A Robin wall in a linear-plus-cubic potential

(a) A particle on x > 0, with ψ′(0) = −ψ(0), has H = −d²/dx² + V with V = x³ + x (ħ²/2m = 1). Enclose its lowest energy E₀.
(b) As in (a), with V = x³ + 2x.
(c) As in (a), with V = x³ + 4x.

Bounds are rounded outwards (lower ones down, upper ones up). Gaps and percentages come from the rounded numbers as printed.

(a) The energy is ∫(ψ′² + Vψ²) − ψ(0)². Completing the square with any W gives ∫((ψ′ + Wψ)² + Uψ²), with U = V + W′ − W², plus a boundary term. The boundary term is (W(0) − 1)ψ(0)², so W(0) = 1 gives E₀ ≥ inf U.

For W = 1, U = x³ + x − 1, and
  U + 1 = x³ + x ≥ 0
so E₀ ≥ −1.

With W = 1 + ax, inf U is largest near a = 0.599. For W = 1 + 2x/3, U = x³ + x + 2/3 − (4x²/9 + 4x/3 + 1), and
  U + 1/2 = x³ − 4x²/9 − x/3 + 1/6 = (x − 1/2)²(x + 13/24) + (1/72)(x − 3/2)² ≥ 0
so E₀ ≥ −1/2 = −0.5.

Upper bound. In this form of the energy a trial state needs no condition at 0. Take ψ = (1 + 7x/4)φ with φ = e^(−5x/2), so that ψ′/φ = −35x/8 − 3/4. Averaging over the normalized φ², ⟨xⁿ⁺¹⟩/⟨xⁿ⟩ = (n + 1)/5, so ⟨x⟩ = 1/5, ⟨x²⟩ = 2/25, ⟨x³⟩ = 6/125, ⟨x⁴⟩ = 24/625 and ⟨x⁵⟩ = 24/625. Then
  norm = ⟨49x²/16 + 7x/2 + 1⟩ = 49/200 + 7/10 + 1 = 389/200
  kinetic = ⟨1225x²/64 + 105x/16 + 9/16⟩ = 49/32 + 21/16 + 9/16 = 109/32
  potential = ⟨49x⁵/16 + 7x⁴/2 + 65x³/16 + 7x²/2 + x⟩ = 147/1250 + 84/625 + 39/200 + 7/25 + 1/5 = 927/1000
Also ψ(0)²/∫φ² = 5, so E₀ ≤ (109/32 + 927/1000 − 5)/(389/200) = −2667/7780 < −0.342.

So −0.500 ≤ E₀ ≤ −0.342, a gap of 25% of the height above the sum of min V and the bare contact level (0.631). Numerically (uncertified) E₀ ≈ −0.3688. On the same scale the lower bounds −1.000 and −0.500 miss it by 100% and 21%, and the upper by 4.2%.

(b) The boundary term is (W(0) − 1)ψ(0)², so W(0) = 1 gives E₀ ≥ inf U.

For W = 1, U = x³ + 2x − 1, and
  U + 1 = x³ + 2x ≥ 0
so E₀ ≥ −1.

With W = 1 + ax, inf U is largest near a = 0.913. For W = 1 + 11x/12, U = x³ + 2x + 11/12 − (121x²/144 + 11x/6 + 1), and
  U + 9/100 = x³ − 121x²/144 + x/6 + 1/150 = x(x − 9/20)² + (43/720)(x − 3/10)² + 31/24000 ≥ 0
so E₀ ≥ −9/100 = −0.09.

Upper bound. Take ψ = (1 + 3x/2)φ with φ = e^(−5x/2), so that ψ′/φ = −15x/4 − 1. Averaging over the normalized φ², ⟨xⁿ⁺¹⟩/⟨xⁿ⟩ = (n + 1)/5, so ⟨x⟩ = 1/5, ⟨x²⟩ = 2/25, ⟨x³⟩ = 6/125, ⟨x⁴⟩ = 24/625 and ⟨x⁵⟩ = 24/625. Then
  norm = ⟨9x²/4 + 3x + 1⟩ = 9/50 + 3/5 + 1 = 89/50
  kinetic = ⟨225x²/16 + 15x/2 + 1⟩ = 9/8 + 3/2 + 1 = 29/8
  potential = ⟨9x⁵/4 + 3x⁴ + 11x³/2 + 6x² + 2x⟩ = 54/625 + 72/625 + 33/125 + 12/25 + 2/5 = 841/625
Also ψ(0)²/∫φ² = 5, so E₀ ≤ (29/8 + 841/625 − 5)/(89/50) = −147/8900 < −0.016.

So −0.090 ≤ E₀ ≤ −0.016, a gap of 7.7% of the height above the sum of min V and the bare contact level (0.957). Numerically (uncertified) E₀ ≈ −0.0432. On the same scale the lower bounds −1.000 and −0.090 miss it by 100% and 4.9%, and the upper by 2.8%.

(c) The boundary term is (W(0) − 1)ψ(0)², so W(0) = 1 gives E₀ ≥ inf U.

For W = 1, U = x³ + 4x − 1, and
  U + 1 = x³ + 4x ≥ 0
so E₀ ≥ −1.

With W = 1 + ax, inf U is largest near a = 1.45. For W = 1 + 23x/16, U = x³ + 4x + 23/16 − (529x²/256 + 23x/8 + 1), and
  U − 7/16 = x³ − 529x²/256 + 9x/8 = x(x − 529/512)² + 15071x/262144 ≥ 0
so E₀ ≥ 7/16 > 0.437.

With W = 1 + ax/(x + 5), inf U is largest near a = 7.60. For W = 1 + 38x/(5(x + 5)), U = x³ + 4x + 38/(x + 5)² − (43x + 25)²/(25(x + 5)²), and
  (x + 5)²(U − 13/25) = x⁵ + 10x⁴ + 29x³ − 862x²/25 + 44x/5 = x(x − 1/2)²(x² + 11x + 2679/100) + (324/25)x(x − 29/72)² ≥ 0
so E₀ ≥ 13/25 = 0.52.

Upper bound. Take ψ = (1 + 5x/3)φ with φ = e^(−8x/3), so that ψ′/φ = −40x/9 − 1. Averaging over the normalized φ², ⟨xⁿ⁺¹⟩/⟨xⁿ⟩ = 3(n + 1)/16, so ⟨x⟩ = 3/16, ⟨x²⟩ = 9/128, ⟨x³⟩ = 81/2048, ⟨x⁴⟩ = 243/8192 and ⟨x⁵⟩ = 3645/131072. Then
  norm = ⟨25x²/9 + 10x/3 + 1⟩ = 25/128 + 5/8 + 1 = 233/128
  kinetic = ⟨1600x²/81 + 80x/9 + 1⟩ = 25/18 + 5/3 + 1 = 73/18
  potential = ⟨25x⁵/9 + 10x⁴/3 + 109x³/9 + 40x²/3 + 4x⟩ = 10125/131072 + 405/4096 + 981/2048 + 15/16 + 3/4 = 307053/131072
Also ψ(0)²/∫φ² = 16/3, so E₀ ≤ (73/18 + 307053/131072 − 16/3)/(233/128) < 0.585.

So 0.520 ≤ E₀ ≤ 0.585, a gap of 4.2% of the height above the sum of min V and the bare contact level (1.56). Numerically (uncertified) E₀ ≈ 0.5608. On the same scale the lower bounds −1.000, 0.437 and 0.520 miss it by 100%, 7.9% and 2.6%, and the upper by 1.6%.